A spin-1 Coulomb problem with Rashba coupling

In effective atomic units, H = ½p² + 3(S_xp_y − S_yp_x) − 1/r, with spin-1 matrices S. Enclose E, the second level with J_z = L_z + S_z = 0, in the 2D continuum.

Bounds are rounded outwards (lower ones down, upper ones up), and each ε up to which W ≥ 0 is proved is rounded down. Gaps and percentages come from the printed numbers.

Without the attraction, H₀ has the lowest band ½p² − √((3p_y)² + (3p_x)²). Its minimum is at |p| = 3, where the energy is E₀ = −3²/2 = −4.5.

Giving 0.09p² to the attraction puts its second level in this sector, n = 3/2, at −(2/9)/0.18. Then the band of H₀ − 0.09p² starts at −3²/1.64 = −225/41. Together, E ≥ −6.7224.

To prove E ≥ ε, show that H − ε has at most one negative eigenvalue. For a share t of the kinetic energy, write H − ε = [t(p² + λ²)/2 − 1/r] + W. The bracket is diagonal in the Sturmians, which are Coulomb functions with the common exponent λ and ⟨1/r⟩ = 1. Its entries are tλn − 1, with n = radial nodes + |m| + ½, so only the first few are negative. If W ≥ 0, then W ≥ WP(PWP)⁻¹PW for any projector P (Aronszajn), and with P on a few Sturmians that leaves a finite matrix.

Now P takes all Sturmians with n ≤ N. The upper bound is Rayleigh–Ritz's in the same shells, with its own λ, and both are checked in interval arithmetic.
N | functions | λ | t | lower | upper | gap/binding | seconds, given λ
3/2 | 4 | 3.5 | 0.14 | −6.1 | −0.2 | 13 | 0.008
5/2 | 7 | 3.5 | 0.11 | −5.74 | −2.9 | 6.4 | 0.008
9/2 | 13 | 3.5 | 0.074 | −5.34 | −4.32 | 2.3 | 0.008
13/2 | 19 | 3 | 0.068 | −5.16 | −4.72 | 0.99 | 0.008
19/2 | 28 | 3 | 0.055 | −5.016 | −4.887 | 0.29 | 0.008
27/2 | 40 | 3 | 0.049 | −4.957 | −4.9348 | 0.050 | 0.01
39/2 | 58 | 3 | 0.048 | −4.94429 | −4.94322 | 0.0024 | 0.01
55/2 | 82 | 3 | 0.048 | −4.9437108 | −4.9436956 | 3.4e-5 | 0.01
79/2 | 118 | 3 | 0.048 | −4.943703123 | −4.943703103 | 4.5e-8 | 0.02
The binding energy obeys 0.443703103 ≤ E₀ − E ≤ 0.443703123, and relative gaps use its lower end. The earlier lower bound falls short of the best upper one by 401% (shared kinetic energy).

At N = 55/2 and λ = 3, a small t leaves more Sturmians with tλn < 1, and a large t makes W ≥ 0 fail sooner:
t | 1/(tλ) | W ≥ 0 is proved up to ε = | lower
0.005 | 66.7 | −4.5452 | none found
0.01 | 33.3 | −4.5905 | none found
0.03 | 11.1 | −4.7742 | −4.943738
0.048 | 6.94 | −4.9429 | −4.9437108
0.096 | 3.47 | −5.4099 | −5.411

The best Ritz function's moments (uncertified) are ⟨1/r⟩ ≈ 0.822, ⟨r⟩ ≈ 1.70 and ⟨S_xp_y − S_yp_x⟩ ≈ −3.02. The weights of abs(m) = 0 and 1 are 0.5036 and 0.4964.

Other levels, bounded the same way:
sector | level | lower | upper | level − E ≥ | ≤
J_z = 1 | 1 | −7.11642 | −7.11635 | −2.17272 | −2.17264
J_z = 2 | 1 | −5.53481 | −5.53480 | −0.59111 | −0.59109
J_z = 0 | 1 | −8.18718 | −8.18716 | −3.24348 | −3.24345

Varying a factor on the coupling:
factor | E₀ | binding at least | at most
0.3 | −0.405 | 0.33682 | 0.33683
0.7 | −2.205 | 0.41706 | 0.41709
1 | −4.5 | 0.44370 | 0.44371
1.4 | −8.82 | 0.46278 | 0.46280